Bounding an observable with 2-RDM conditions: 8 electrons in 7 orbitals of acetylene beside the allyl anion, 2.70 Å apart

Acetylene beside the allyl anion, stacked in parallel 2.70 Å apart (atoms 1 to 4 are the first one's). Bond lengths in Å: C1–C2 1.19; C5–C6, C6–C7 1.37; C5–H8 1.08. We keep 8 electrons in 7 localized RHF/6-31G orbitals, and freeze the other 30. Filled in the mean field: 1 = σ(C5–H8), 2 = π(C1–C2), 3 = π(C5–C6), 4 = π(C6–C7). Empty: 5 = πx*(C5–C6–C7), 6 = π*(C1–C2), 7 = σ*(C5–H8).

H = Σ h_pq E_pq + ½ Σ (pq|rs)(E_pq E_rs − δ_qr E_ps), where E_pq = a_p†a_q + b_p†b_q, and a and b annihilate up and down electrons. Our bounds are for this finite model, defined by these rounded integrals, with h_pq = h_qp, (pq|rs) = (qp|rs) = (rs|pq) and all others zero. Repulsion integrals under 4 were replaced by their mean field. All energies are in millihartree.
h11 = −2614, h22 = −1758, h33 = −2189, h44 = −1817, h55 = −1761, h66 = −1397, h77 = −1743, h12 = −3, h13 = 20, h14 = −1, h15 = 12, h16 = −4, h17 = −203, h23 = −12, h24 = −12, h25 = 11, h26 = 26, h34 = −100, h35 = −110, h36 = −15, h45 = 141, h46 = −4, h56 = −11, h67 = 1
(11|11) = 674, (11|22) = 162, (11|33) = 406, (11|44) = 205, (11|55) = 305, (11|66) = 163, (11|77) = 636, (22|22) = 473, (22|33) = 185, (22|44) = 185, (22|55) = 184, (22|66) = 482, (22|77) = 161, (33|33) = 453, (33|44) = 255, (33|55) = 381, (33|66) = 186, (33|77) = 415, (44|44) = 453, (44|55) = 381, (44|66) = 186, (44|77) = 206, (55|55) = 467, (55|66) = 183, (55|77) = 315, (66|66) = 515, (66|77) = 162, (77|77) = 646
(13|13) = 28, (15|15) = 12, (17|17) = 156, (26|26) = 139, (34|34) = 16, (35|35) = 89, (37|37) = 19, (45|45) = 89, (57|57) = 10
(11|16) = 4, (11|26) = −13, (11|34) = −9, (11|35) = 94, (11|36) = 10, (11|45) = −40, (11|56) = 5, (22|13) = −10, (22|15) = −6, (22|17) = 7, (22|25) = 9, (22|35) = −7, (22|36) = −8, (22|45) = −7, (22|46) = 8, (33|17) = 86, (33|25) = −5, (33|26) = −13, (33|34) = 11, (33|35) = 55, (33|36) = 8, (33|45) = −65, (33|56) = 5, (44|17) = 18, (44|25) = −5, (44|26) = 13, (44|34) = 11, (44|35) = −65, (44|45) = 55, (44|46) = −8, (44|56) = −5, (55|17) = 58, (55|23) = 4, (55|24) = 4, (55|25) = −7, (55|34) = 36, (55|35) = −49, (55|36) = 5, (55|45) = −49, (55|46) = −5, (66|13) = −10, (66|15) = −6, (66|17) = 8, (66|23) = −4, (66|24) = −4, (66|25) = 9, (66|35) = −5, (66|36) = −9, (66|45) = −5, (66|46) = 9, (77|16) = 4, (77|26) = −13, (77|34) = −7, (77|35) = 96, (77|36) = 10, (77|45) = −44, (77|56) = 6
(13|14) = −4, (13|15) = 18, (13|37) = 19, (13|57) = 14, (15|37) = 13, (15|57) = 9, (17|35) = 31, (17|45) = −16, (23|26) = −4, (24|26) = 4, (26|35) = −7, (26|45) = 7, (26|56) = 5, (34|35) = −27, (34|45) = −27, (35|36) = 4, (35|45) = 8, (37|57) = 13, (45|46) = −4

We want two-sided bounds on A = n5 + n6 + n7, the number of electrons excited into πx*(C5–C6–C7), π*(C1–C2) and σ*(C5–H8), in the lowest singlet. Which conditions matter for it? The variational 2-RDM (two-electron reduced density matrix) lower bound, or bootstrap, is a semidefinite program. Its unknowns are the one- and two-body moments (expectation values), and it minimizes ⟨H⟩ under conditions that the true state meets. The moments that it finds, the minimizer, need not be those of any state. They can be taken real, and averaged over spin rotations. We start with the sum rules ⟨N⟩ = 8, ⟨E_pq N⟩ = 8⟨E_pq⟩ and ⟨S²⟩ = 0, and with ⟨O†O⟩ ≥ 0 for every O that removes two electrons (the P condition), adds two (Q) or moves one (G). To bound A, we minimize ⟨A⟩ or ⟨−A⟩ instead, with the ceiling ⟨H⟩ ≤ −9257.45, which is just above the energy of multireference CISD (up to two electrons moved from 2222000 or 2022020). We build several such CI states with the help of the exact eigenvector, and pick one with a small error. At each step we try further conditions, going on to larger ones, up to a limit, if none gains much. We shortlist them by their results, and from that list keep the cheapest that narrows the range at least half as much as the best. Tables also give the gain in the energy bound.

For orbital 1, say, α1 = a1†a1, β1 = b1†b1, α1′ = 1 − α1, n1 = E11, m1 = 2 − n1, S1 is its spin, and z1, s1 and d1 project on zero, single and double occupation. A configuration lists the number of electrons in each orbital. We compare with a trial state, here the lowest singlet eigenvector, at −9258.114. Its main configurations, with their weights rounded down, are 2222000 94.0%, 2022020 2.8%, 2220200 0.98%, 2202200 0.97%, 0222002 0.70%, 1212101 0.14%. Numbers are computed in floating point unless they are called proved. Proved bounds are rounded outwards. Unproved energies and gains can be off by 1 in their last digit, as we round them so that they add up. Working uses the printed numbers, an expectation value given without working uses the unrounded moments, and a 0 may be a small number rounded.

The trial state has ⟨A⟩ = 0.1203. Adding λA to H, made Hermitian, would change its energy by λ⟨A⟩ − ½χλ² to second order, with χ = 0.522 per hartree. So actual states with a small extra energy g can shift ⟨A⟩ by about √(2χg). P, Q and G bound the energy by −9260.572, which is g = 3.122 below the ceiling, and that suggests a range of ±0.0571. Diagonalizing H + λA for all λ shows that actual singlet states within that g shift it by −0.0501 and +0.0641 at most.

Step 1. The range is 0.0762 to 0.1973, a width of 0.1211. We always look at the end that is further from the trial state's value. Here that is the upper end, the minimizer of ⟨−A⟩. We show a few of the moments, rounded, in units of 10⁻⁴. We mostly pick ones that differ a lot from the trial state's, or that A or a test below depends on.
moment | meaning | trial state | minimizer
d7 | σ*(C5–H8) doubly occupied | 75 | 111
n5 | electrons in πx*(C5–C6–C7) | 441 | 746
n6 | electrons in π*(C1–C2) | 591 | 989
n7 | electrons in σ*(C5–H8) | 170 | 238
m2n6 | holes in π(C1–C2) times electrons in π*(C1–C2) | 1175 | 1828
m3n7 | holes in π(C5–C6) times electrons in σ*(C5–H8) | 24 | 187
n5n6 | electrons in πx*(C5–C6–C7) times electrons in π*(C1–C2) | 31 | 866
Against the trial state, the minimizer changes the terms of H that move no electrons by +31.32. Among the others, it saves most on moving a pair from π(C1–C2) to π*(C1–C2) (−10.53), then a pair from π(C6–C7) to πx*(C5–C6–C7) (−5.76), then a pair from π(C5–C6) to πx*(C5–C6–C7) (−5.27).
With K = n5 + n6 + n7 electrons excited, ⟨K(K − 1)⟩/⟨K⟩ would be 1 for double excitations alone. It is 1.07 in the trial state and 2.18 in the minimizer, whose excitations come in larger bunches.

To find the numbered tests, we scan thousands of simple inequalities at the minimizer, and pick a few that it breaks, favouring short ones with a large estimated gain.

(1) An odd number of electrons in σ(C5–H8), π(C5–C6) and σ*(C5–H8) leaves a net spin. With Y = m1 + m3 − n7 − 1 and T = S1 − S3 + S7, Y + 2Tz is odd, so its square is at least 1, and averaging over rotations gives 3Y² + 4T² ≥ 3.
⟨Y²⟩ = ⟨1 − m1 − m3 + 3 n7 + 2 z1 + 2 z3 + 2 d7 + 2 m1m3 − 2 m1n7 − 2 m3n7⟩ = 10000 − 221 − 424 + 3(238) + 2(100) + 2(193) + 2(111) + 2(90) − 2(429) − 2(187) = 9825
⟨T²⟩ = ⟨¾ s1 + ¾ s3 + ¾ s7 − 2 S1·S3 + 2 S1·S7 − 2 S3·S7⟩ = ¾(22) + ¾(37) + ¾(15) − 2(−12) + 2(−8) − 2(13) = 37.5
⟨3Y² + 4T² − 3⟩ = 3(9825) + 4(37.5) − 30000 = −375, which is impossible. The trial state gives 104.

(2) The spin of π(C5–C6) can couple to σ*(C5–H8) only while that holds one electron, and S3·S7 is −¾ in a singlet and ¼ in a triplet. So S3·S7 ≤ ¼ s7.
⟨¼ s7 − S3·S7⟩ = ¼(15) − 13 = −9.25, which is impossible. The trial state gives 1.8.

(3) X = n6 − m2, the electrons in π(C1–C2) and π*(C1–C2) less 2, takes integer values, so X² ≥ X.
⟨X⟩ = ⟨n6 − m2⟩ = 989 − 915 = 74
⟨X²⟩ = ⟨m2 + n6 + 2 z2 + 2 d6 − 2 m2n6⟩ = 915 + 989 + 2(451) + 2(449) − 2(1828) = 48
⟨½X(X − 1)⟩ = ½(48) − ½(74) = −13, which is impossible. The trial state gives 0.1.

Erdahl's T2 condition is ⟨O†O + OO†⟩ ≥ 0 for any sum O of products of a creator followed by two annihilators. The three-body terms cancel. T2′ extends T2 by letting each of its two squares add its own single annihilators, on any of the same orbitals, to O. Braces limit O to some orbitals. Three sets in braces give the orbitals for each of O's three factors. Doublet or quartet limits O to that spin. We can ask that a few orbitals have a positive reduced density matrix, with only the electron numbers and spins that the other orbitals can complete. Its higher moments are new unknowns, shared with any other condition on those orbitals. The Brillouin conditions are ⟨[H, E_pq]⟩ = 0, which holds in any eigenstate.
A condition's cost is its number of Lagrange multipliers: one for an equation or inequality, and r(r + 1)/2 for each spin block with r rows, which makes 3724 for P, Q and G.
To search for good orbitals for a type of condition, we estimate the gains of many choices for the end that we look at, solve with up to three of the most promising, and list the best for that end. Other candidates may just take the orbitals of a numbered test. In all we solve with 15 conditions, and list 10.
condition | cost | energy gain | least ⟨A⟩ | greatest ⟨A⟩ | width
(2) alone | 1 | 0.030 | 0.0763 | 0.1966 | 0.1203
density matrix of {2,6} | 15 | 0.005 | 0.0762 | 0.1966 | 0.1204
(3) for every choice of orbitals | 21 | 0.003 | 0.0762 | 0.1966 | 0.1204
Brillouin conditions | 21 | 0.000 | 0.0762 | 0.1971 | 0.1209
(2) for every choice of orbitals | 42 | 0.051 | 0.0765 | 0.1964 | 0.1199
T2′ on {3,7} | 81 | 0.029 | 0.0763 | 0.1967 | 0.1204
density matrix of {1,3,7} | 105 | 0.773 | 0.0808 | 0.1851 | 0.1043
quartet T2 on {3,4,5}†{2,4,6}{3,4,6} | 171 | 0.158 | 0.0771 | 0.1953 | 0.1182
density matrices of {1,3,7}, {2,5,6}, {3,4,5} and {3,5,7} | 420 | 1.541 | 0.0863 | 0.1698 | 0.0835
density matrix of {1,3,5,7} | 902 | 1.631 | 0.0875 | 0.1694 | 0.0819
The Brillouin conditions close 0% of the energy gap, and under 1% of the range. We keep the density matrices of {1,3,7}, {2,5,6}, {3,4,5} and {3,5,7}.

Step 2. We look at the upper end, the minimizer of ⟨−A⟩.
moment | meaning | trial state | minimizer
n5 | electrons in πx*(C5–C6–C7) | 441 | 636
n6 | electrons in π*(C1–C2) | 591 | 850
n7 | electrons in σ*(C5–H8) | 170 | 212
n6n7 | electrons in π*(C1–C2) times electrons in σ*(C5–H8) | 10 | 223
E62² | a pair from π(C1–C2) to π*(C1–C2) | −3370 | −3954
⟨K(K − 1)⟩/⟨K⟩ is 1.46, against 1.07 in the trial state.

(4) This tests the spins and occupations of σ(C5–H8), π*(C1–C2) and σ*(C5–H8) with the T2 operators u = E61a7 and v = E67a1, writing (u,v) for ⟨u†v + vu†⟩.
(u,u) = ⟨n7 + ½ m1n6 − ½ m1n7 − ½ n6n7 − 2 S1·S6⟩ = 212 + ½(119) − ½(392) − ½(223) − 2(−4) = −28, which is already impossible
(v,v) = ⟨n7 + ½ m1n6 − ½ m1n7 − ½ n6n7 − 2 S6·S7⟩ = 212 + ½(119) − ½(392) − ½(223) − 2(−6) = −24, which is already impossible
(u,v) = ⟨−½ n7 − ¼ m1n6 + ¼ m1n7 + ¼ n6n7 + S1·S6 − S1·S7 + S6·S7⟩ = −½(212) − ¼(119) + ¼(392) + ¼(223) + (−4) − (−9) + (−6) = 17
For O = u − v, (O,O) = −28 + (−24) − 2(17) = −86, which is impossible. The trial state gives 20.1.

(5) An odd number of electrons in σ(C5–H8), π*(C1–C2) and σ*(C5–H8) leaves a net spin. With Y = m1 + n6 − n7 − 1 and T = S1 + S6 + S7, Y + 2Tz is odd, so 3Y² + 4T² ≥ 3.
⟨Y²⟩ = ⟨1 − m1 − n6 + 3 n7 + 2 z1 + 2 d6 + 2 d7 + 2 m1n6 − 2 m1n7 − 2 n6n7⟩ = 10000 − 207 − 850 + 3(212) + 2(93) + 2(411) + 2(96) + 2(119) − 2(392) − 2(223) = 9787
⟨T²⟩ = ⟨¾ s1 + ¾ s6 + ¾ s7 + 2 S1·S6 + 2 S1·S7 + 2 S6·S7⟩ = ¾(20) + ¾(28) + ¾(20) + 2(−4) + 2(−9) + 2(−6) = 13
⟨3Y² + 4T² − 3⟩ = 3(9787) + 4(13) − 30000 = −587, which is impossible. The trial state gives 80.

T1 is like T2, but for products of three annihilators. The stability condition is ⟨[O†, [H, O]]⟩ ≥ 0 for every combination O of the E_pq, which keeps N and S and so can't lower the energy.
We solve with 14 conditions, and list 10.
condition | cost | energy gain | least ⟨A⟩ | greatest ⟨A⟩ | width
(4) alone | 1 | 0.011 | 0.0864 | 0.1696 | 0.0832
Brillouin conditions | 21 | 0.026 | 0.0866 | 0.1692 | 0.0826
(5) for every choice of orbitals | 105 | 0.028 | 0.0865 | 0.1691 | 0.0826
density matrix of {1,6,7} | 105 | 0.032 | 0.0866 | 0.1691 | 0.0825
T1 on {1,7}{1,3,7}{1,5,7} | 115 | 0.381 | 0.0893 | 0.1611 | 0.0718
density matrices of {1,4,7}, {1,6,7}, {2,3,6} and {3,4,6} | 420 | 0.128 | 0.0873 | 0.1669 | 0.0796
T2 on {1,6,7} | 423 | 0.030 | 0.0865 | 0.1691 | 0.0826
density matrix of {1,3,5,7} | 902 | 0.557 | 0.0913 | 0.1575 | 0.0662
stability condition | 1225 | 0.000 | 0.0863 | 0.1698 | 0.0835
quartet T2 on {1,3,4,5,7} | 1275 | 0.510 | 0.0910 | 0.1591 | 0.0681
We keep T1 on {1,7}{1,3,7}{1,5,7}.

Step 3. We look at the upper end, the minimizer of ⟨−A⟩.
moment | meaning | trial state | minimizer
d7 | σ*(C5–H8) doubly occupied | 75 | 89
n5 | electrons in πx*(C5–C6–C7) | 441 | 602
n6 | electrons in π*(C1–C2) | 591 | 806
n7 | electrons in σ*(C5–H8) | 170 | 203
n6n7 | electrons in π*(C1–C2) times electrons in σ*(C5–H8) | 10 | 155
⟨K(K − 1)⟩/⟨K⟩ is 1.32, against 1.07 in the trial state.

(6) The spin of σ*(C5–H8) can't pair fully with σ(C5–H8) and πx*(C5–C6–C7) at once. They have spin j ≤ 1, and its product with a spin ½ is at least −(j + 1)/2. So S7·(S1 + S5) ≥ −s7.
⟨s7 + S1·S7 + S5·S7⟩ = 24.2 + (−10.3) + (−14.9) = −1, which is impossible. The trial state gives 1.52.

(7) This tests the amplitude for moving an electron from πx*(C5–C6–C7) to π*(C1–C2) with the T2 operators u = b6†a1a7, v = b5†a1a7 and w = b1†a1a3.
(u,u) = ⟨α1β6′α7 + α1′β6α7′⟩ = ⟨½ n7 + ¼ m1n6 − ¼ m1n7 − ¼ n6n7 + ⅓ S1·S6 + ⅓ S1·S7 + ⅓ S6·S7⟩ = ½(203) + ¼(103) − ¼(371) − ¼(155) + ⅓(0) + ⅓(−10) + ⅓(−1) ≈ −7.9, which is already impossible
(v,v) = ⟨α1β5′α7 + α1′β5α7′⟩ = ⟨½ n7 + ¼ m1n5 − ¼ m1n7 − ¼ n5n7 + ⅓ S1·S5 + ⅓ S1·S7 + ⅓ S5·S7⟩ = ½(203) + ¼(46) − ¼(371) − ¼(52) + ⅓(5) + ⅓(−10) + ⅓(−15) ≈ 0.6
(w,w) = ⟨α1β1′α3 + α1′β1α3′⟩ = ⟨½ m1 − z1 + ⅔ S1·S3⟩ = ½(198) − 87 + ⅔(−11) ≈ 4.7
(u,v) = ⟨b6†b5α1′ − b6†b5α7⟩ = ⟨⅓ E65m1 − ⅓ E65n7 − ⅙ E61E15 − ⅙ E75E67⟩ = ⅓(−21) − ⅓(−58) − ⅙(−7) − ⅙(28) ≈ 8.8
(u,w) = ⟨−a7†b1†b6a3⟩ = ⟨−⅙ E13E76 − ⅓ E73E16⟩ = −⅙(20) − ⅓(7) ≈ −5.7
(v,w) = ⟨−a7†b1†b5a3⟩ = ⟨−⅙ E13E75 − ⅓ E73E15⟩ = −⅙(−21) − ⅓(0) = 3.5
For O = 3u − 2v + w, (O,O) = 9(−7.9) + 4(0.6) + 4.7 − 12(8.8) + 6(−5.7) − 4(3.5) ≈ −218, which is impossible. The trial state gives 34.

We solve with 30 conditions, and list 10. From a long list like this one we also drop some at random, but never the best of all for that end.
condition | cost | energy gain | least ⟨A⟩ | greatest ⟨A⟩ | width
(7) alone | 1 | 0.014 | 0.0895 | 0.1609 | 0.0714
(6) alone | 1 | 0.004 | 0.0894 | 0.1611 | 0.0717
Brillouin conditions | 21 | 0.006 | 0.0894 | 0.1609 | 0.0715
density matrix of {1,5,7} | 105 | 0.035 | 0.0897 | 0.1605 | 0.0708
T2′ on {3,5,6,7}†{7}{1,3,7} | 501 | 0.069 | 0.0901 | 0.1599 | 0.0698
density matrix of {1,3,5,7} | 902 | 0.176 | 0.0913 | 0.1575 | 0.0662
T2′ on {1,3,4,5,6,7}†{1,3,7}{1,5,7} | 5322 | 0.199 | 0.0915 | 0.1569 | 0.0654
T2′ on {1,2,3,4,5,6,7}†{1,3}{1,3,5,7} | 5481 | 0.194 | 0.0914 | 0.1571 | 0.0657
all of T1 | 6958 | 0.263 | 0.0922 | 0.1553 | 0.0631
quartet T2 on {1,2,3,5,6,7}†{1,3,4,5,6,7}{2,3,4,5,6,7} | 8001 | 0.292 | 0.0926 | 0.1547 | 0.0621
We keep the density matrix of {1,3,5,7}.

For comparison, we add whole conditions to P, Q and G in place of ours.
condition | cost | energy gap | width | width with the Brillouin conditions too
all of T1 | 6958 | 0.346 | 0.0656 | 0.0655
all of T2′ | 74781 | 0.020 | 0.0535 | 0.0534

For the conditions that we kept, the Lagrange multipliers write A and −A as constants plus terms with nonnegative expectation values (sum-of-squares certificates, too long to print). Rounding them and the trial state, checking in exact arithmetic and rounding the result outwards proves 0.0912 ≤ ⟨A⟩ ≤ 0.1575.